Dicke model of 50 qubits with a direct dipole coupling

N = 50 qubits with Pauli matrices X, Y, Z couple to an untruncated mode through q = a + a† and y = ΣXᵢ/√N. In units of a's quantum,
H = a†a + ΣZᵢ + 0.5qy − 0.25y².
Enclose the ground energy E over all spin sectors, and ⟨q²⟩.

Bounds and percentage ranges are rounded outwards (lower ends down, upper ends up), and product states' energies are rounded up. Gaps and percentage errors come from the printed numbers.

With |A|² = A†A, a†a = |a − a†|²/4 + q²/4 − 1/2, so the commuting coordinates x = (q, y) have the potential xᵀKx/4, with K = [1, 1; 1, −1]. The qubits' splitting is Δ = 2. If their total spin were an oscillator (Holstein–Primakoff), the squared frequencies would be the eigenvalues of diag(1, 2)(K + diag(0, 2)), so z² − 3z = 0 and z ≈ 0, 3.00. The unrounded roots estimate E as (Σ√z − 3)/2 − 50 ≈ −50.634. A product state with ⟨X⟩ = 0, and each mode in its best Gaussian state, gives E ≤ −50.250. Ritz's method on 3321 permutation-symmetric states about it gives E ≤ −50.530, a gain of C ≈ 0.280.

From below, subtract |A|²/4 for one operator A on each mode and each qubit, as if the ground state were a Gaussian in x.
For a: A = (a − a†) + 0.71q + 0.52y. Its commutator leaves (0.71 − 1)/2 = −0.145.
For a qubit: A = −icY + 1.45(X − y/√50) + (0.7q + 0.9y)/√50. Its own X has the weight 1.45 + (0.9 − 1.45)/50 = 1.439, so c = 2/1.439 ≈ 1.38985 makes the commutator supply Z. In the sum over the group, Σ(X − y/√N)² = N − y² and its cross terms cancel, so the group costs 50(c² + 1.45²)/4 ≤ 50.428.
Let W's rows be the linear forms in x that end each A. What is left of K is
K + diag(0, 1.45²) − WᵀW = [0.0059, 0.0008; 0.0008, 0.0221].
That is positive semidefinite, with the nonzero pivots 0.0059, 0.022, so E ≥ −0.145 − 50.428 = −50.573.

With more digits, and with parts of W left out:
restriction | lower bound | gap/C | time
no x in the mode's A (adiabatic) | −50.792 | 0.94 | 9 ms
W diagonal | −51.266 | 2.6 | 9 ms
no q in the qubits' A | −50.821 | 1.0 | 8 ms
no y in the mode's A | −50.673 | 0.51 | 8 ms
no restriction | −50.546 | 0.057 | 8 ms
The oscillator estimate is too low by 31% to 38% of C.

Re-optimized squares give H + 0.05q² ≥ −50.43 and H − 0.01q² ≥ −50.583. Subtracting E ≤ −50.53 and dividing shows 2 ≤ ⟨q²⟩ ≤ 5.3 in the ground state, where a's vacuum has 1.

With one thing changed, and C taken afresh in each row:
change | product state's ⟨X⟩ | its energy | oscillator estimate | E | gap/C
mode–qubit couplings × 0.25 | 0 | −50.250000 | −50.302230 | [−50.300459, −50.300364] | 0.0019
× 0.5 | 0 | −50.25000 | −50.33279 | [−50.33024, −50.32997] | 0.0034
× 0.75 | 0 | −50.2500 | −50.3965 | [−50.3914, −50.3901] | 0.0093
× 1.5 | 0.785 | −56.104 | unstable | [−56.411, −56.171] | 3.6
× 2 | 0.916 | −72.540 | unstable | [−72.788, −72.569] | 7.6
each N × 4 | 0 | −200.250 | −200.634 | [−200.580, −200.566] | 0.044
each N × 20 | 0 | −1000.2500 | −1000.6340 | [−1000.6034, −1000.5941] | 0.027